Exactly solvable pieces for the spin-1 Heisenberg model on the bond-decorated body-centred cubic lattice

Spins 1 sit on the infinite body-centred cubic lattice with an extra site on every bond. Its 3D cell has five sites (A, B1 to B4), and B1(0,0,−1) is B1 shifted by (0,0,−1) cells. Each cell's eight bonds are equivalent, with J = 1: A–B1, A–B1(0,0,−1), A–B2, A–B2(1,0,0), A–B3, A–B3(−1,−1,−1), A–B4, A–B4(0,1,0).
H = Σ J Sᵢ·Sⱼ counts each bond once, with ħ = 1. Bound the ground-state energy per site, e.

Decimal bounds are rounded outwards (lower ones down, upper ones up). Gaps and percentages come from the printed numbers.

Let c be the mean of ⟨S·S⟩ over the bonds. There are 8/5 bonds per site, so e = (8/5)c. An operator inequality on a small piece, averaged over its symmetry copies, constrains c in any state. Minimizing e under such constraints gives a lower bound. A piece's sites are numbered as listed, and a sum of spins shares its letter with its quantum number.

Single bonds allow −2 ≤ c ≤ 1, so e ≥ −16/5, with the optimum c = −2.

Stars.
(a) On the eight-arm star {A, B1, B2, B3, B4, B1(0,0,−1), B2(1,0,0), B4(0,1,0), B3(−1,−1,−1)}, K = S₂+…+S₉ and T = S₁+K give S₁·K = (1/2)T(T+1) − (1/2)K(K+1) − 1, with minimum −9 at (K, T) = (8, 7) (next −8 at (7, 6), then −7 at (6, 5)). Its eight bonds give 8c ≥ −9, which the last optimum's −16 violates.
By (a), e = (1/5)(8c) ≥ −9/5, now at c = −9/8.

Trial states give upper bounds.
Put B1, B2, B3 and B4 down and A up in every cell. Then 8 of 8 bonds are antiparallel, so c = −1 and e ≤ −8/5 = −1.6.
On each antiparallel bond, with i up and j down, now apply exp(−2iθ SˣᵢSʸⱼ), and write s = sin θ, u = cos θ. These gates commute, and a partner of spin S shortens a site's mean spin by u^(2S). Summing 2S over a site's partners gives m = 16 (A) and 4 (B1, B2, B3, B4). With g = uᵐ⁻¹, a gated bond's ⟨S·S⟩ is multiplied by gᵢgⱼ + s(gᵢ + gⱼ):
  c = −u¹⁸ − su³ − su¹⁵
At s = 0.1, c ≈ −1.1048 and e ≤ −1.7676.

Each row keeps the pieces above it, except in the last column. Gaps run from the exact fractions above to the −1.7676 of the gated state, relative to its magnitude.
pieces added | inequalities kept for these pieces (the strongest for each left side) | e ≥ | gap | e ≥ from these and single bonds
single bonds | 2 | −3.2000 | 81% | −3.2000
stars | 1 | −1.8000 | 1.8% | −1.8000

So −1.8000 ≤ e ≤ −1.7676.